How low can the lattice energy of rigid-ion Ba₂ZrO₄ be, over all crystal structures?

Ions are modelled as classical hard spheres with central point charges: Ba²⁺ of radius 1.4 Å, Zr⁴⁺ of radius 0.75 Å and O²⁻ of radius 1.4 Å. Two ions that don't overlap have the energy Z_i Z_j/r, with r in Å, so the unit is e²/(4πε₀ Å), about 14.4 eV. The radii only define a model, which needn't reproduce a real compound. Bound E₀, the infimum of the Ewald energy per formula unit over all periodic arrangements with the composition Ba₂ZrO₄, at any density and with any cell.

Bounds are rounded outwards (lower ones down, upper ones up), and the separate crystals' energies up. Gaps come from the printed bounds, as does the final percentage saved, which is rounded up.

Onsager spreads each charge over its ion's surface. By Newton's theorem no pair energy changes, and the total with the self-energies Z²/(2R) is a nonnegative field energy. So E₀ ≥ −(8/1.4 + 16/0.75 + 16/1.4)/2 ≈ −(5.7143 + 21.3333 + 11.4286)/2 ≥ −19.24. Shells of like sign may overlap, since that only lowers their repulsion. So the cations' shells can grow by δ if the anions' shrink by δ. The best δ solves 8/(1.4 + δ)² + 16/(0.75 + δ)² = 16/(1.4 − δ)², and δ = 0.37 gives E₀ ≥ −(8/1.77 + 16/1.12 + 16/1.03)/2 ≈ −(4.5198 + 14.2857 + 15.534)/2 ≥ −17.17.

The contact distances are Ba–Ba 2.8, Ba–Zr 2.15, Ba–O 2.8, Zr–Zr 1.5, Zr–O 2.15, O–O 2.8, and the radius ratios are 1.00 and 0.54. Each structure type (or its antitype) below has its free parameters tuned within a range and is shrunk until ions touch. Only the nearest shells are listed.
type | O around Ba | O around Zr | touching, to 0.5% | volume (Å³) | E, at most
K₂NiF₄ (c/a = 3.14) | 5 at 2.80–2.81, 4 at 3.06 | 6 at 2.15, 16 at 4.81 | Ba–O, Zr–O | 125 | −13.96
spinel | 6 at 2.81, 6 at 4.61 | 4 at 2.15, 12 at 4.45 | Ba–O, Zr–O | 157 | −13.25
The first is I4/mmm with a = 4.301 and c/a = 3.144, Ba at (0, 0, 0.367), Zr at (0, 0, 0), O at (0, 1/2, 0) and (0, 0, 0.159). Separate crystals, 2 BaO (CsCl type, −2.518 each) + ZrO₂ (rutile type, −8.927), give −13.96.
The K₂NiF₄ type lies 3.21 above the better smearing bound. No shells overlap in it, so all of that is field energy.

More generally, replace each pair energy by a smooth h_ij(r) that is no larger beyond contact. If the matrix of Fourier transforms ĥ_ij(k) is positive semidefinite, the sum of h over all pairs and self-pairs is a sum of squares over k, so E₀ ≥ −[2h_BaBa(0) + h_ZrZr(0) + 4h_OO(0)]/2. A semidefinite program takes h_ij as a Gaussian-smoothed pair energy plus a polynomial in r² times a Gaussian, and interval arithmetic verifies it. Its dual is the relaxed optimum, a set of neighbour shells (uncertified, and counted only above 0.02 neighbours) that no crystal need have. Gaps are relative to the best lattice energy found.
method | O touching Ba | O touching Zr | h_BaBa(0), h_ZrZr(0), h_OO(0) | lower bound | gap | seconds (per Gaussian width)
ionic radii | – | – | 2.857, 21.333, 2.857 | −19.24 | 38% | –
shifted radii | – | – | 2.260, 14.286, 3.883 | −17.17 | 23% | –
degree 3 | 6.12 | 13.2 | 2.126, 12.178, 3.727 | −15.67 | 12% | 0.7
degree 7 | 4.55 | 12.5 | 1.943, 11.489, 3.808 | −15.31 | 9.7% | 1.3
degree 15 | 4.84 | 12.1 | 1.915, 11.288, 3.847 | −15.26 | 9.3% | 3.1
degree 23 | 4.82 | 12.1 | 1.915, 11.301, 3.843 | −15.26 | 9.3% | 4.3
So −15.26 ≤ E₀ ≤ −13.96.

nearest shells | relaxed optimum | K₂NiF₄ type
Ba around Ba | 1.56 at 5.90, 0.71 at 7.01 | 1 at 3.60, 4 at 4.30
Zr around Ba | 4.2 at 3.72, 2.28 at 5.18 | 4 at 3.53, 1 at 4.96
O around Ba | 4.82 at 2.80, 3.78 at 4.51 | 5 at 2.80–2.81, 4 at 3.06
Zr around Zr | 9.3 at 3.02, 7.27 at 4.45 | 4 at 4.30, 4 at 6.08
O around Zr | 12.1 at 2.15, 10.9 at 3.75 | 6 at 2.15, 16 at 4.81
O around O | 10.6 at 2.80, 15.6 at 4.28 | 6 at 3.04, 2 at 3.91
Without the hard cores between like charges, the bound falls to −15.36, and the optimum has O–O pairs at 2.69.

So forming Ba₂ZrO₄ from the separate crystals above can save at most 9.4% of their lattice energy.